Ising network of six spins with a mode that stretches one bond and shortens another

With Pauli matrices X, Y, Z, and no cut-off on the quanta, whose energy is the unit,
H = h + a†a + gV(a + a†), g = 1,
h = 0.25(X₁ + X₂ + X₃ + X₄ + X₅ + X₆) + Z₁Z₂ + Z₂Z₃ + Z₂Z₄ + Z₂Z₆ + Z₃Z₄ + Z₃Z₅ + Z₄Z₅,
V = Z₂Z₄ − Z₄Z₅.
Enclose the lowest energy E.

Bounds are rounded outwards (lower ones down, upper ones up). Gaps come from the printed numbers.

h has the lowest level −5.148. With |A|² = A†A, dropping |a + gV|² leaves h − V² ≥ −7.207, where
V² = 2 − 2Z₂Z₅.
The bound ignores the commutators
C = [h, V] = −0.5i(Y₂Z₄ + Z₂Y₄ − Y₄Z₅ − Z₄Y₅),
D = [V, C] = −X₂ − X₅ − 2X₄ + 2Z₂X₄Z₅,
C†C = 1 + 0.5(X₂X₄ − Y₂Y₅ − Z₂Z₅ + X₄X₅).

Eigenstates have ⟨[H, Va]⟩ = ⟨(C − V)a − gV²⟩ = 0. Adding cg times this and its adjoint turns the square into |a + g(1 − c)V − gcC|², and leaves h − g²[(1 + c²)V² − c(1 − c)D + c²C†C]. Its lowest level, a lower bound on E for any c, is at least −7.172 at c = 0.02, −7.159 at 0.03, −7.140 at 0.05, −7.190 at 0.1 and −7.314 at 0.15 (near the best of eleven values tried, 20 ms in all). For c = 0.05 the operator is
h − 1.0025V² + 0.0475D − 0.0025C†C = −2.0075 + 0.25(X₁ + X₃ + X₆) + 0.2025(X₂ + X₅) + 0.155X₄ + Z₁Z₂ + Z₂Z₃ + Z₂Z₄ + Z₂Z₆ + Z₃Z₄ + Z₃Z₅ + Z₄Z₅ − 0.00125(X₂X₄ − Y₂Y₅ + X₄X₅) + 2.00625Z₂Z₅ + 0.095Z₂X₄Z₅.

The adiabatic bound works with the coordinate q = (a + a†)/2 instead. The zero-point energy of an oscillator of frequency κ gives a†a ≥ (1 − κ²)q² − (1 − κ)/2, and what is left can be minimized at each q. The lowest level of h + 2qV is concave in q, so it lies above its chords, and its slope is at most 4 in size. At q = −2.4, −2, …, 2.4 it is at least −12.707, −11.109, −9.513, −7.919, −6.329, −5.15, −5.149, −5.163, −6.33, −7.919, −9.513, −11.11, −12.707. With κ = 0.05 the worst piece is −3.125 − 3.9925q + 0.9975q² − 0.475, at q ≈ 2.001, so E ≥ −7.596. A finer and wider grid gives −7.595 at κ = 0.05, and a coherent state at q = 2 gives E ≤ −7.109.

Ritz gives −5.157 with 1 quantum, −5.575 with 2, −6.487 with 4, −7.049 with 8 and −7.109918 with 16. From below, E ≥ x if every 64×64 pivot Fₙ = h + n − x − (n + 1)g²VFₙ₊₁⁻¹V is positive, where a completed square shows Fₙ ≥ n/2 for large n. With that and Ritz at 31 quanta, E is in [−7.1099291, −7.1099290] (0.1 s). Relative to the shift from h's level (≈ 1.96) the gaps are 5.0% (square), 1.5% (commutator) and 25% (adiabatic).

uncertified means | h | V² | D | C†C
lowest level at c = 0 | −3.23 | 3.97 | 2.00 | 1.52
at c = 0.05 | −3.21 | 3.98 | 1.36 | 1.50
Ritz state, with ⟨a†a⟩ ≈ 4.0 | −3.13 | 3.99 | 0.23 | 1.50

As g varies, with the lower bounds on the left:
g | square | commutator (c) | adiabatic (κ) | E | coherent state
0.25 | −5.150 | −5.149 (0.15) | −5.184 (0.93) | [−5.149, −5.148] | −5.148
0.5 | −5.158 | −5.152 (0.15) | −5.299 (0.7) | [−5.150, −5.149] | −5.148
0.75 | −5.489 | −5.423 (0.1) | −5.843 (0.1) | [−5.376, −5.375] | −5.369
1 | −7.207 | −7.140 (0.05) | −7.595 (0.05) | [−7.110, −7.109] | −7.109
1.5 | −12.193 | −12.114 (0.03) | −12.598 (0.05) | [−12.101, −12.100] | −12.100
2 | −19.188 | −19.122 (0.02) | −19.597 (0) | [−19.098, −19.097] | −19.096